Stretching zero-point energy of dibromophosphine

Consider the 3 bonds of dibromophosphine (SMILES BrPBr), leaving out all other motion: 1 and 2 are P–Br (2.253 Å, a = 1.46 Å⁻¹); 3 is P–H (1.418 Å, a = 1.66 Å⁻¹). With Δrᵢ a bond's extension and aᵢ its Morse parameter, let xᵢ = aᵢΔrᵢ ∈ ℝ, pᵢ = −i∂/∂xᵢ and yᵢ = 1 − exp(−xᵢ). Wilson's kinetic matrix and B3LYP/def2-TZVPP force constants, rounded and without couplings under 0.4%, give symmetric matrices g and f. In cm⁻¹, H = p·gp + y·fy, with

p·gp = 1.62(p₁² + p₂²) + 47.6p₃² − 0.58p₁p₂ − 0.19(p₁p₃ + p₂p₃),
y·fy = 22800(y₁² + y₂²) + 29700y₃² + 5200y₁y₂.

Bound its lowest eigenvalue E. All claims are about this model, not about experiment.

Bounds, including any figure marked "at least", are rounded outwards (lower ones down, upper ones up); within lower bounds, ε and d·η/2 are rounded up, and the bonds' energies down, while the full N is shrunk slightly. The percentages below come from the printed numbers.

Uncoupled, each bond would be a Morse oscillator with energy √(gᵢᵢfᵢᵢ) − gᵢᵢ/4, in all 2·191.782 + 1177.100 = 1560.664. Since |2gᵢⱼpᵢpⱼ| ≤ ε(gᵢᵢpᵢ² + gⱼⱼpⱼ²) for ε = |gᵢⱼ|/√(gᵢᵢgⱼⱼ), and likewise for f, paying for the cross terms leaves the shares (0.809, 0.809, 0.978) of the gᵢᵢ and (0.885, 0.885, 1) of the fᵢᵢ. So E ≥ 2·162.29 + 1164.2 = 1488.78, and with one quantum in bond 1 the next level is at least 1811.39.

Completing a square with any vector field F(x) gives p·gp ≥ div F − F·g⁻¹F. Take F = N(y − η) for a matrix N with diagonal d, so that div F = Σdᵢ(1 − yᵢ), and put η = f⁻¹d/2. What remains is a quadratic form, and

E ≥ tr N − d·η/2 whenever f − Nᵀg⁻¹N ⪰ 0.

For N = diag(181, 181, 1183.3) that matrix has the pivots 1900, 1220, 3.92, and E ≥ 1545.3 − 12.44. The choice N = √(gf) makes the matrix vanish. Its trace is half the sum of the harmonic frequencies 367.5, 392.8, 2378.0, which before their rounding is at least 1569.1986. It has d = (190.10, 190.10, 1189.00) and η = (0.00374, 0.00374, 0.0200), whose unrounded values give d·η/2 ≤ 12.6114. A rounded version that passes the test exactly is N = [190.09, −6.32, −2.06; −6.32, 190.09, −2.06; −1.76, −1.76, 1188.95], which gives 1556.519.

From above, take the product of exp(−bᵢ(1 − mᵢ)xᵢ + bᵢyᵢ), with b = (118.6, 118.6, 24.98) and means ⟨y⟩ = m = (0.00378, 0.00378, 0.02). Its energy is 774.04 (kinetic) + 774.10 (variances) + 12.61 (m·fm). Ritz's method multiplies it by polynomials in y. Each distance below is to the best opposite bound, 1556.59393 or 1556.59412, relative to the anharmonic correction 12.6114.

method | bound | distance | time
N diagonal | ≥ 1532.86 | 188% | 20 ms
N full (9 entries) | ≥ 1556.5872 | 0.055% | 7 ms
degree 0 (1 function) | ≤ 1560.8 | 33% | 20 ms
degree 2 (10 functions) | ≤ 1556.652 | 0.46% | 20 ms
degree 4 (35 functions) | ≤ 1556.5952 | 0.010% | 20 ms
degree 6 (84 functions) | ≤ 1556.59412 | 0.0015% | 20 ms

Temple's inequality, with the variance 0.04580 at degree 6 and the next level's bound 1811.39, gives E ≥ 1556.59393. That beats the full N. So 1556.59393 ≤ E ≤ 1556.59412 for dibromophosphine, and the uncoupled value is too high by at least 4.0.

Forcing some entries of N to zero, and maximizing its trace again, shows what the 2 kinds of pair with the largest |NᵢⱼNⱼᵢ| are worth; the loss is the fall in the lower bound. Couplings are relative to the geometric mean of the diagonal, and the correlation of the y's is the Ritz state's.

pairs | bonds | in g | in f | correlation | loss
(1,2) | P–Br, P–Br | −0.179 | 0.114 | −0.146 | 13
(1,3) (2,3) | P–Br, P–H | −0.011 | 0 | −0.004 | 7.8

For other masses, recalculate the full N, and the Ritz value at degree 6 with b and m adapted to the new g. A deuteron on bond 3 makes g₃₃ = 24.57 and 1227.5680 ≤ E ≤ 1227.5749.

Gaps and ratios use the printed bounds unless stated. Intermediate decimals and uncertified values are each rounded from full precision. The final lower bound is from Temple's inequality. The rounded N that is printed proves less.